Ground state of 4 logarithmic charges on the real line beside 1 fixed charge

4 classical unit charges move on the real line, with the pair energy −ln|x − x′|. Each also has the energy U(x) = x²/2 − 2x − 3 ln|x|, from a displaced harmonic trap and a charge 3 fixed at 0. Find the lowest energy E₀, and how many charges lie on each side of 0.

Bounds, including the cost of any other n, are rounded outwards (lower ones down, upper ones up). Gaps come from the printed bounds.

With the order fixed, and the number n of charges left of 0, every term is convex, so the energy lies above its tangent plane and a stationary point is that sector's minimum. Following Stieltjes, let y = Π(x − x_i). The force on x_i from the other mobile charges is y″/(2y′), and must equal U′ = x − 2 − 3/x. So xy″ + (−2x² + 4x + 6)y′ vanishes at all 4 zeros of y, and is a multiple of y. The leading power fixes the factor as −8x + λ, with λ still free.

Moving −8xy to the left leaves a tridiagonal eigenvalue problem for λ:
1 ↦ 8x
x ↦ 6x² + 4x + 6
x² ↦ 4x³ + 8x² + 14x
x³ ↦ 2x⁴ + 12x³ + 24x²
x⁴ ↦ 16x⁴ + 36x³
The leading minors of λ minus this matrix, by the three-term recursion, are
λ
λ² − 4λ − 48
λ³ − 12λ² − 100λ + 384
λ⁴ − 24λ³ − 52λ² + 1968λ
λ⁵ − 40λ⁴ + 260λ³ + 3664λ² − 24288λ − 27648

The last has 5 real roots. Each gives a y with a different n, as isolating its zeros in interval arithmetic shows, so every sector is covered. Σx and E use the unrounded zeros.
λ | Σx | zeros | n | E, at least
−8.8 | 12.4 | 1.722, 2.622, 3.524, 4.532 | 0 | −18.304321
−1 | 8.5 | −1.201, 2.198, 3.214, 4.289 | 1 | −15.5207
7.362 | 4.319 | −1.593, −0.825, 2.765, 3.972 | 2 | −9.2854
16.377 | −0.189 | −1.904, −1.174, −0.61, 3.5 | 3 | 0.4873
26.06 | −5.03 | −2.174, −1.466, −0.916, −0.474 | 4 | 14.0625
Each sector attains its E, so −18.304321 ≤ E₀ ≤ −18.304320, with n = 0. Any other n costs at least 2.7 more. For n = 0, y ≈ x⁴ − 12.40x³ + 55.48x² − 105.7x + 72.10.

Cluster bounds, for comparison. Averaging over all subsets of m charges, E is 12/(m(m − 1)) times the mean energy of a subset in the weaker field tU, with t = (m − 1)/3. The same equation gives a subset's minimum. The last column is the gap per pair, relative to the unit coupling.
m | t | best positions | minimum | factor | lower bound | gap
2 | 1/3 | 2.043, 4.148 | −3.44540 | 6 | −20.673 | 39%
3 | 2/3 | 1.834, 3.067, 4.396 | −9.54817 | 2 | −19.097 | 13%